The anatomy of a DQG certificate for BrCC with C1–C2–Br at 135°, (13e, 11o)

The model geometry is Cs, with these bond lengths in Å: C1–C2 1.27; C2–Br 1.77. Angle: Br–C2–C1 162°. From there the angle C1–C2–Br is set to 135°. H is the Coulomb Hamiltonian of 13 electrons in the 11 natural orbitals of a ²A′ CASSCF/cc-pVDZ solution, with 17 inner orbitals (13 a′, 4 a″) kept full. This finite model is defined by its integrals in double precision, and its lower bounds say nothing about the continuum.

Orbitals (Cs labels; main atomic weights):
1 (a″): Br 4pπ
2 (a′): Br 4p
3 (a′): σ(C1–C2); C2 2s 36%, C1 2s 33%, C1 2p 12%
4 (a′): σ(C2–Br); Br 4p 47%, C2 2p 38%
5 (a″): π(C1–C2); C1 2p 49%, C2 2p 49%
6 (a′): mixed; C1 2p 40%, C2 2p 34%
7 (a′): on C1; C1 2p 59%, C1 2s 24%
8 (a′): in-plane π*(C1–C2); C1 2p 52%, C2 2p 31%
9 (a″): π*(C1–C2); C1 2p 51%, C2 2p 47%
10 (a′): σ*(C2–Br); Br 4p 36%, C2 2p 28%, C2 2s 21%
11 (a′): σ*(C1–C2); C2 2p 32%, C1 2p 26%, C1 2s 21%

The determinant Φ with occupations |22222210000⟩ and unpaired spins up lies at −2647.9031 hartree. E is H's lowest doublet eigenvalue, in millihartree (mEh) from there, and −E will be called the correlation energy. Which spin and symmetry blocks of the D, Q and G conditions carry the lower bound, and which squares hold its slack?

Energy bounds are rounded outwards (lower ones down, upper ones up). The gaps and percentages that follow come from the printed numbers, except the channels' shares in Φ and Ψ, which are rounded to add up to 100%.

⟨H⟩ is linear in the one- and two-electron density matrices (the moments), so its minimum under conditions that every state obeys is a lower bound, here certified in interval arithmetic. The minimizing moments are called the optimum. With annihilators a, occupations n = a†a and their total N, ⟨B†B⟩ ≥ 0 for any linear combination B of monomials aa (D), a†a† (Q) or a†a (G). The moments are averaged over the doublet (Φ's and Ψ's below, too), and obey the sum rules ⟨S²⟩ = 3/4 and ⟨X(N − 13)⟩ = 0 for X = 1 or a†a. So the 13 electrons form 24 singlet and 54 triplet pairs, and the 9 holes 12 and 24. The singlet operators are P(p,q) = (a_p↑a_q↓ + a_q↑a_p↓)/√2, P(p,p) = a_p↑a_p↓ and C(p,q) = (a†_p↑a_q↑ + a†_p↓a_q↓)/√2, and the triplets are represented by R(p,q) = a_p↑a_q↑ and M(p,q) = a†_p↑a_q↓. Each condition thus splits into a singlet and a triplet channel, which are matrices with a row for each operator.

Full CI (38,304 ²A′ functions) gives a state Ψ with the leading weights |22222210000⟩ 0.860, |22222012000⟩ 0.028, |22221111100⟩ 0.019, |22220210200⟩ 0.018, |22222021000⟩ 0.010, |22221210100⟩ 0.0063 and occupations 1.997, 1.993, 1.983, 1.968, 1.910, 1.873, 1.016, 0.118, 0.096, 0.031, 0.017. Another doublet lies only about 35 mEh higher, so an optimum may resemble a mixture of states more than Ψ. Ψ proves E ≤ −165.7 and is numerically exact, so a lower bound's gap to that is its own slack. DQG gives E ≥ −219.6 in 3.1 s, a gap of 53.9 mEh, or 33% of the correlation energy.

The multipliers found write H − L = Σ w B†B, with L the bound and w ≥ 0 in mEh, up to the sum rules and the spin average. So in Φ the squares add up to −L = 219.6 mEh. These are the largest, with the leading terms of each normalized B (all such details are uncertified).
block | terms of B that annihilate Φ | its other terms | w | ⟨B†B⟩ in Φ | product
G singlet A′ | 0.37 C(5,9) + 0.31 C(6,8) + 0.30 C(3,11) + … | −0.26 C(7,7) + 0.20 C(4,4) + 0.15 C(9,5) + 0.15 C(1,1) + 0.15 C(8,6) + … | 1433 | 0.060 | 86.0
G singlet A′ | 0.52 C(4,10) − 0.25 C(11,11) − 0.25 C(3,11) + … | −0.25 C(3,3) + 0.20 C(1,1) + 0.18 C(2,2) − 0.11 C(5,5) + 0.09 C(10,4) + … | 1145 | 0.038 | 43.5
G triplet A′ | 0.74 M(3,11) − 0.29 M(3,10) − 0.25 M(4,11) + … | −0.08 M(9,5) − 0.06 M(11,3) − 0.05 M(8,6) − 0.05 M(8,7) − 0.03 M(11,7) + … | 660 | 0.015 | 9.90
D singlet A′ | 0.52 P(9,9) + 0.51 P(8,8) + 0.47 P(11,11) + … | 0.15 P(6,6) + 0.09 P(5,5) + 0.06 P(3,3) + 0.06 P(4,4) − 0.04 P(3,7) + … | 217 | 0.044 | 9.55
That is 68% of the sum.

In Ψ they add up to the gap, and the bound would be exact if every B annihilated Ψ. These are the largest there.
block | terms of B that annihilate Φ | its other terms | w | ⟨B†B⟩ in Ψ | product
G singlet A′ | 0.37 C(5,9) + 0.31 C(6,8) + 0.30 C(3,11) + … | −0.26 C(7,7) + 0.20 C(4,4) + 0.15 C(9,5) + 0.15 C(1,1) + 0.15 C(8,6) + … | 1433 | 0.0033 | 4.73
G singlet A′ | 0.52 C(4,10) − 0.25 C(11,11) − 0.25 C(3,11) + … | −0.25 C(3,3) + 0.20 C(1,1) + 0.18 C(2,2) − 0.11 C(5,5) + 0.09 C(10,4) + … | 1145 | 0.0020 | 2.29
G triplet A′ | 0.55 M(11,11) + 0.39 M(9,9) + 0.36 M(8,8) + … | −0.02 M(8,7) + 0.02 M(10,4) + 0.02 M(11,3) + 0.02 M(7,7) + 0.01 M(8,4) + … | 316 | 0.0073 | 2.31
G singlet A″ | 0.48 C(3,5) + 0.39 C(9,11) − 0.33 C(9,10) + … | −0.05 C(9,6) + 0.04 C(9,4) − 0.04 C(7,5) − 0.04 C(10,5) + 0.02 C(9,3) + … | 417 | 0.0054 | 2.25
That is 21% of the sum.

Each channel's share of those two sums, over all its squares before rounding, and the bound without it:
channel | rows | in Φ | in Ψ | E ≥ without it | factor on the gap
D singlet | 66 | 7% | 8% | −228.9 | ×1.17
D triplet | 55 | < 1% | 7% | −222.8 | ×1.06
Q singlet | 66 | 10% | 15% | −253.1 | ×1.62
Q triplet | 55 | < 1% | 2% | −222.4 | ×1.05
G singlet | 121 | 70% | 46% | −1633 | ×27.2
G triplet | 121 | 13% | 22% | −238.1 | ×1.34

Without the G singlet, the optimum violates G, for example on orbitals 5 [π(C1–C2)], 6 [mixed], 8 [in-plane π*(C1–C2)] and 9 [π*(C1–C2)]. Take B₁ = a†₈↑a₆↑, B₂ = a†₅↑a₉↑ and B₃ = a†₅↓a₉↓.
rounded mean of | Ψ | optimum
B₁†B₁ = n₆↑(1−n₈↑) = n₆↑ − n₆↑n₈↑ | 0.926 | 0.419
B₂†B₂ = (1−n₅↑)n₉↑ = n₉↑ − n₅↑n₉↑ | 0.037 | 0.183
B₃†B₃ = (1−n₅↓)n₉↓ = n₉↓ − n₅↓n₉↓ | 0.037 | 0.183
B₁†B₂ = a†₆↑a₈↑a†₅↑a₉↑ = −a†₅↑a†₆↑a₉↑a₈↑ | −0.033 | −0.336
B₁†B₃ = a†₆↑a₈↑a†₅↓a₉↓ = −a†₅↓a†₆↑a₉↓a₈↑ | −0.081 | −0.320
B₂†B₃ = a†₉↑a₅↑a†₅↓a₉↓ = −a†₅↓a†₉↑a₉↓a₅↑ | 0.009 | −0.051
For B = B₁ + B₂ + B₃, the last column gives ⟨B†B⟩ = 0.419 + 0.183 + 0.183 − 2×0.336 − 2×0.320 − 2×0.051 = −0.629, against 0.790 in Ψ.

Without the Q singlet, the optimum violates Q, for example on orbital 7 [on C1]. For B = a†₇↑a†₇↓, B†B = (1−n₇↑)(1−n₇↓) = 1 − n₇↑ − n₇↓ + n₇↑n₇↓ has the mean 0.008 in Ψ, but −0.079 in that optimum.

Without the G triplet, the optimum violates G, for example on orbitals 4 [σ(C2–Br)] and 10 [σ*(C2–Br)]. Take B₁ = a†₄↑a₄↓ and B₂ = a†₁₀↑a₁₀↓.
rounded mean of | Ψ | optimum
B₁†B₁ = (1−n₄↑)n₄↓ = n₄↓ − n₄↑n₄↓ | 0.008 | 0.004
B₂†B₂ = (1−n₁₀↑)n₁₀↓ = n₁₀↓ − n₁₀↑n₁₀↓ | 0.008 | 0.000
B₁†B₂ = a†₄↓a₄↑a†₁₀↑a₁₀↓ = a†₄↓a†₁₀↑a₁₀↓a₄↑ | −0.003 | −0.008
In the last column B₂ has a mean square of about zero, which by Cauchy–Schwarz leaves no room for such a cross term. For B = B₁ + B₂, ⟨B†B⟩ = 0.004 + 0.000 − 2×0.008 = −0.012, against 0.010 in Ψ.

Without the D singlet, the optimum violates D, for example on orbitals 6 [mixed], 7 [on C1] and 8 [in-plane π*(C1–C2)]. Take B₁ = a₆↓a₆↑, B₂ = a₇↓a₇↑ and B₃ = a₈↓a₈↑.
rounded mean of | Ψ | optimum
B₁†B₁ = n₆↑n₆↓ | 0.918 | 0.844
B₂†B₂ = n₇↑n₇↓ | 0.024 | 0.255
B₃†B₃ = n₈↑n₈↓ | 0.035 | 0.046
B₁†B₂ = a†₆↑a†₆↓a₇↓a₇↑ | −0.003 | 0.018
B₁†B₃ = a†₆↑a†₆↓a₈↓a₈↑ | −0.167 | −0.195
B₂†B₃ = a†₇↑a†₇↓a₈↓a₈↑ | −0.001 | −0.072
For B = B₁ + B₂ + 4B₃, the last column gives ⟨B†B⟩ = 0.844 + 0.255 + 16×0.046 + 2×0.018 − 8×0.195 − 8×0.072 = −0.265, against 0.152 in Ψ.

Without the D triplet, the optimum violates D, for example on orbitals 5 [π(C1–C2)] and 9 [π*(C1–C2)]. For B = a₉↑a₅↑, B†B = n₅↑n₉↑ has the mean 0.011 in Ψ, but −0.006 in that optimum.

Dropping a single symmetry block of G gives these lower bounds, and factors on the gap.
symmetry | rows | singlet | triplet
A′ | 73 | −1629 (×27.1) | −237.0 (×1.32)
A″ | 48 | −236.7 (×1.32) | −221.5 (×1.04)